Quantum Max Cut on a graph with 7 vertices and 11 edges

On 7 qubits, hᵢⱼ = (1 − SWAPᵢⱼ)/2 projects on a singlet. Bound the top eigenvalue λ of Σ hᵢⱼ over the 11 edges 1–2, 1–3, 2–3, 2–6, 3–4, 3–6, 3–7, 4–5, 5–6, 5–7, 6–7.

Bounds are rounded outwards (lower ones down, upper ones up). Percentages come from the printed bounds, and the share of λ that the matching achieves is rounded down.

Any state's score bounds λ from below. A maximum cut, {1,4,6,7} | {2,3,5}, misses 2–3, 6–7, and scores 9/2 as a product state. Singlets on the matching 2–6, 3–7, 4–5 leave 1/4 on the other edges, and score 3 + 8/4 = 5.

From above, a star of d edges has Σh ≤ (d+1)/2, so the positive parts of 2⟨h⟩ − 1 form a fractional matching. Its dual, yᵢ + yⱼ ≥ 1 with y = 1/2 on every vertex, gives λ ≤ (11 + 3.5)/2 = 7.25.

Squares of Hermitian operators are nonnegative, and expand by h² = h and {hᵢⱼ, hᵢₖ} = (hᵢⱼ + hᵢₖ − hⱼₖ)/2.
  (8 − 5(h₁₂ + h₂₆) − 4h₂₃)² = 64 − 32.5(h₁₂ + h₂₆) − 28h₂₃ − 10(h₁₃ + h₃₆) − 12.5h₁₆, weight 28
  (9 − 4(h₁₃ + h₃₄ + h₃₇) − h₂₃ − 2h₃₆)² = 81 − 34(h₁₃ + h₃₄ + h₃₇) − 10h₂₃ − 19h₃₆ − 2(h₁₂ + h₂₄ + h₂₇) − 8(h₁₄ + h₁₇ + h₄₇) − 4(h₁₆ + h₄₆ + h₆₇) − h₂₆, weight 19
  (7 − 4h₃₄ − 5h₄₅)² = 49 − 30h₃₄ − 35h₄₅ − 10h₃₅, weight 10
  (8 − 5h₄₅ − 4(h₅₆ + h₅₇))² = 64 − 35h₄₅ − 30(h₅₆ + h₅₇) − 10(h₄₆ + h₄₇) − 8h₆₇, weight 17
  (3 − 2(h₃₆ + h₃₇ + h₆₇))² = 9 − 6(h₃₆ + h₃₇ + h₆₇), weight 50
  (3 − 2(h₅₆ + h₅₇ + h₆₇))² = 9 − 6(h₅₆ + h₅₇ + h₆₇), weight 73
The weighted sum is ≥ 0, with constant 28×64 + 19×81 + 10×49 + 17×64 + 50×9 + 73×9 = 6016. Dropping non-edges, each coefficient of −h should reach 948:
  1–2: 28×32.5 + 19×2 = 948
  1–3: 28×10 + 19×34 = 926, short by 22
  2–3: 28×28 + 19×10 = 974
  2–6: 28×32.5 + 19×1 = 929, short by 19
  3–4: 19×34 + 10×30 = 946, short by 2
  3–6: 28×10 + 19×19 + 50×6 = 941, short by 7
  3–7: 19×34 + 50×6 = 946, short by 2
  4–5: 10×35 + 17×35 = 945, short by 3
  5–6: 17×30 + 73×6 = 948
  5–7: 17×30 + 73×6 = 948
  6–7: 19×4 + 17×8 + 50×6 + 73×6 = 950
Since h ≤ 1, λ ≤ (6016 + 55)/948 < 6.4041.

Diagonalization certifies 5.99830 ≤ λ ≤ 5.99831. Measured from the lower end, the stars are 21% off and these squares 6.8%. At level k of a hierarchy, a semidefinite program finds the best sum of squares of degree-k polynomials in Paulis or swaps:
  Pauli level 1 (21 moments): λ ≤ 8.0813, 35% off
  swap level 1 (126 moments): λ ≤ 6.0419, 0.73% off
  Pauli level 2 (126 moments, 0.1 s): λ ≤ 6.0053, 0.12% off
  swap level 2 (231 moments, 4 s): λ ≤ 5.99831, <0.001% off

Uncertified ⟨h⟩ at swap level 1 (in brackets, the top eigenstate): 0.71 (0.73) on 1–2, 0.54 (0.53) on 1–3, 0.17 (0.14) on 2–3, 0.75 (0.74) on 2–6, 0.65 (0.65) on 3–4, 0.46 (0.50) on 3–6, 0.63 (0.66) on 3–7, 0.75 (0.71) on 4–5, 0.51 (0.51) on 5–6, 0.62 (0.68) on 5–7, 0.24 (0.13) on 6–7. The relaxation puts 7.541 on the 21 pairs within {1…7}, where a total spin ≥ 1/2 allows (7 − 1)(7 + 3)/8 = 7.5. That constraint alone gives 6.0361, closing 13% of the gap.

Total spin 7/2 scores 0. For each lower total spin S, the top eigenvalue, and its bound from swap level 1 with ⟨hS²⟩ = S(S+1)⟨h⟩ imposed:
  S = 5/2, irrep [6,1], dimension 7 − 1 = 6: 3.147; bound 3.147
  S = 3/2, irrep [5,2], dimension 21 − 7 = 14: 5.043; bound 5.059
  S = 1/2, irrep [4,3], dimension 35 − 21 = 14: 5.998; bound 6.029
Only S = 1/2 has a bound reaching λ.

By the printed squares alone, the matching achieves 5/6.4041 ≥ 78.0% of λ.